Effective mass along ∇z from the ground state's density, in a hexagonal lattice with space group P6/m

In the infinite continuum, H = −∇² + (∇²√ρ)/√ρ has ground state √ρ, where

ρ = 1 − 0.15 C₁ − 0.15 C₂
C₁ = [cos x + cos y + cos(x − y)] cos z
C₂ = cos(3x − y) + cos(2x − 3y) + cos(x + 2y)

The coordinates are the phases of the reciprocal basis vectors, in which ∇² = ∂x² + ∂x∂y + ∂y² + 1.5∂z². For small k along ∇z the lowest band is φ|k|². Bound φ = m/m*, which is also a mean-field condensate's superfluid fraction at this density.

Bounds are rounded outwards (lower ones down, upper ones up). Percentages come from the printed numbers.

For periodic u, the state √ρ exp(iκ(z + u)) has energy κ²J, where J = ⟨ρ|∇(z + u)|²⟩ is a mean over the cell. The best u is exact to order κ², so φ = min J/1.5. Subdivision and a term-by-term estimate prove 0.1 ≤ ρ ≤ 1.47, so φ ≥ 0.1. By Cauchy–Schwarz, any conserved current also gives a lower bound. A uniform one gives φ ≥ 1/⟨1/ρ⟩ ≥ 0.93, and straight streamlines (Leggett) the mean of each line's harmonic mean, φ ≥ 0.98. At fixed z, ρ averages to 1, so no u(z) improves on φ ≤ 1.

Any u has a residual r = ∇·ρ∇(z + u), and correcting it would lower J by exactly ⟨r (−∇·ρ∇)⁻¹ r⟩. Replacing ρ there by its extremes puts the minimum between J − R/0.1 and J − R/1.47, where R = ⟨r (−∇²)⁻¹ r⟩. These ten waves are needed, with −∇²f = tf:

wave | t | mean square
f₁ = [cos x + cos y + cos(x − y)] sin z | 2.5 | 3/4
f₂ = [cos 2x + cos 2y + cos(2x − 2y)] sin z | 5.5 | 3/4
f₃ = sin 2z | 6 | 1/2
f₄ = [cos x + cos y + cos(x − y)] sin 2z | 7 | 3/4
f₅ = [cos(3x − 2y) + cos(2x + y) + cos(x − 3y)] sin z | 8.5 | 3/4
f₆ = [cos(2x − y) + cos(x − 2y) + cos(x + y)] sin 2z | 9 | 3/4
f₇ = [cos 2x + cos 2y + cos(2x − 2y)] sin 2z | 10 | 3/4
f₈ = [cos 3x + cos 3y + cos(3x − 3y)] sin z | 10.5 | 3/4
f₉ = [cos(4x − 2y) + cos(2x − 4y) + cos(2x + 2y)] sin z | 13.5 | 3/4
f₁₀ = [cos(4x − y) + cos(3x − 4y) + cos(x + 3y)] sin z | 14.5 | 3/4

∇z·∇C₁ = −1.5 f₁ and ∇z·∇C₂ = 0. So u = 0 has r = 0.225 f₁ and R = 0.225²×(3/4)/2.5 ≈ 0.01519, giving 0.898 ≤ φ ≤ 0.994, which gains nothing from below. Next vary u in f₁.

−∇·(C₁∇f₁) = (9/4) f₃ + (7/4) f₄ + (9/4) f₆ + (5/4) f₇
−∇·(C₂∇f₁) = (1/4) f₂ + f₅ + (3/2) f₈ + (9/4) f₉ + (5/2) f₁₀

With coefficient c₁, J = 1.5 − 0.3375 c₁ + 1.875 c₁². Near its minimum, u = 0.09 f₁ has J ≈ 1.48481 and
r = 0.003375 f₂ + 0.030375 f₃ + 0.023625 f₄ + 0.0135 f₅ + 0.030375 f₆ + 0.016875 f₇ + 0.02025 f₈ + 0.030375 f₉ + 0.03375 f₁₀.
Then R ≈ 0.000392 (its largest parts being 20% from f₆, 20% from f₃ and 15% from f₄), so 0.9872 ≤ φ ≤ 0.9897. The best u has the symmetry of ∇z·∇ρ, and all such waves up to a cutoff give:

symmetrized waves in u | J/1.5 ≤ | φ ≥ | φ ≤ | width/(1 − φ) | time
2 with t ≤ 2.5 | 0.9899 | 0.9872 | 0.9897 | 24% | 1 ms
5 with t ≤ 6 | 0.9899 | 0.9876 | 0.9897 | 20% | 0.8 ms
11 with t ≤ 10.5 | 0.98967 | 0.98870 | 0.98961 | 8.7% | 0.8 ms
25 with t ≤ 19 | 0.989559 | 0.989452 | 0.989551 | 0.95% | 5 ms
56 with t ≤ 32.5 | 0.989546 | 0.989518 | 0.989544 | 0.25% | 1 ms
126 with t ≤ 55 | 0.9895413 | 0.9895369 | 0.9895410 | 0.039% | 2 ms
283 with t ≤ 94.5 | 0.98954049 | 0.98953998 | 0.98954046 | 0.0046% | 14 ms
450 with t ≤ 128.5 | 0.98954041 | 0.98954027 | 0.98954040 | 0.0012% | 24 ms

So 1.01057015 ≤ m*/m ≤ 1.01057030. Second order in ρ − 1 gives 1 − 0.01519/1.5, which is provably too high, by about 3.2% of 1 − φ. Along ∇x, φ lies in [0.9781, 0.9782], so that direction is heavier.

Changing the modulation gives:

ρ | second order | certified φ
1 − 0.075 C₁ − 0.075 C₂ | 0.9975 | [0.9974, 0.9975]
1 − 0.15 C₂ | 1 | 1
1 − 0.15 C₁ | 0.9899 | [0.9897, 0.9898]